Three electrons in a double well, in one dimension

Three electrons (ħ = m = 1) move in the continuum on the whole line, in the potential v(x) = −6 exp(−(x + 1)²) − 5 exp(−(x − 1)²). They have the softened Coulomb repulsion w(r) = 0.5/√(r² + 0.0625). E is the lowest doublet, and E′ the lowest quartet.

Bounds, including those on v and orbital energies, are rounded outwards (lower ones down, upper ones up). Gaps come from the printed numbers.

Cutting the line at ±6 with Neumann conditions can only lower E, and v ≥ −0.001 outside. With one, two or three electrons out there, their repulsion dropped and the rest bounded as below, the energy is at least −8.778 − 0.001 = −8.779, −4.805 − 2 × 0.001 = −4.807 or −3 × 0.001 = −0.003. So a lower bound for |x| < 6 holds on the whole line, up to −8.779.

Inside the cuts, orbitals 1 to 4 have energies of at least −4.805, −3.888, −2.360, −1.070. Dropping w gives E ≥ −2 × 4.805 − 3.888 = −13.498.

A preliminary trial state gives E ≤ −11.77. Bazley's inequality w ≥ P[P(w + c)⁻¹P]⁻¹P − c holds for any projection P and shift c > 0. If P keeps the orbital products with energy under the cutoff −11.77 + 3c, all others stay at or above −11.77, and a finite matrix gives the bound. Projected singly, the pairs in the orbitals (1,1,2), even or odd under exchange, would trade means for harmonic means:
pair | number | ⟨w⟩ | 1/⟨1/(w + 0.5)⟩ − 0.5
(1,1) even | 1 | 0.964 | 0.774
(1,2) odd | 1.5 | 0.501 − 0.166 ≈ 0.335 | 0.310
(1,2) even | 0.5 | 0.501 + 0.166 ≈ 0.667 | 0.496
First order is about −13.498 + 0.964 + 1.5 × 0.335 + 0.5 × 0.667 ≈ −11.698. The cutoff −10.27 keeps six doublets and gives −11.910. The best trial state's main configurations in the first eight orbitals have these uncertified weights.
orbitals | energy | in that matrix's lowest state | in the best trial state
(1,1,2) | −2 × 4.805 − 3.888 = −13.498 | 0.9849 | 0.9726
(1,1,3) | −2 × 4.805 − 2.360 = −11.970 | 0.0096 | 0.0124
(1,2,3) | −4.805 − 3.888 − 2.360 = −11.053 | 0.0037 | 0.0049
(1,1,4) | −2 × 4.805 − 1.070 = −10.680 | 0.0018 | 0.0029
(1,2,4) | −4.805 − 3.888 − 1.070 = −9.763 | left out | 0.0019
(2,3,3) | −3.888 − 2 × 2.360 = −8.608 | left out | 0.0017
(2,2,3) | −2 × 3.888 − 2.360 = −10.136 | left out | 0.0007
all others | – | under 0.0005 | 0.0029

Rayleigh–Ritz with walls at ±6 gives upper bounds, and gaps are relative to w's effect, 1.72.
c | cutoff | Neumann states | lower | upper | gap | time
0.5 | −10.27 | 6 | −11.91 | −11.74 | 9.9% | 0.12 s
1 | −8.77 | 17 | −11.853 | −11.753 | 5.8% | 0.13 s
2 | −5.77 | 70 | −11.807 | −11.772 | 2.0% | 0.15 s
3 | −2.77 | 196 | −11.794 | −11.775 | 1.1% | 0.21 s
5 | 3.23 | 757 | −11.7850 | −11.7781 | 0.40% | 0.78 s
So −11.7850 ≤ E ≤ −11.7781. Removing electrons in turn (the least spin is lowest, by Lieb–Mattis) leaves two electrons in [−8.77783, −8.77758], costing 3.00027 to 3.00742, then one electron in [−4.80479, −4.80478], costing 3.97279 to 3.97305.

The same method encloses the other state.
state | bound without w (inside the cuts) | main orbitals and weight | lower | upper | minus E
lowest quartet | −11.053 | (1,2,3), 99% | −9.89908 | −9.89811 | [1.87902, 1.88689]

Other repulsions give:
w | E | E′ − E
0.05/√(r² + 0.0625) | [−13.31811, −13.31797] | [2.38387, 2.38406]
0.125/√(r² + 0.0625) | [−13.05318, −13.05249] | [2.29374, 2.29464]
0.25/√(r² + 0.0625) | [−12.6205, −12.6181] | [2.14887, 2.15196]
0.75/√(r² + 0.0625) | [−10.999, −10.969] | [1.6259, 1.6597]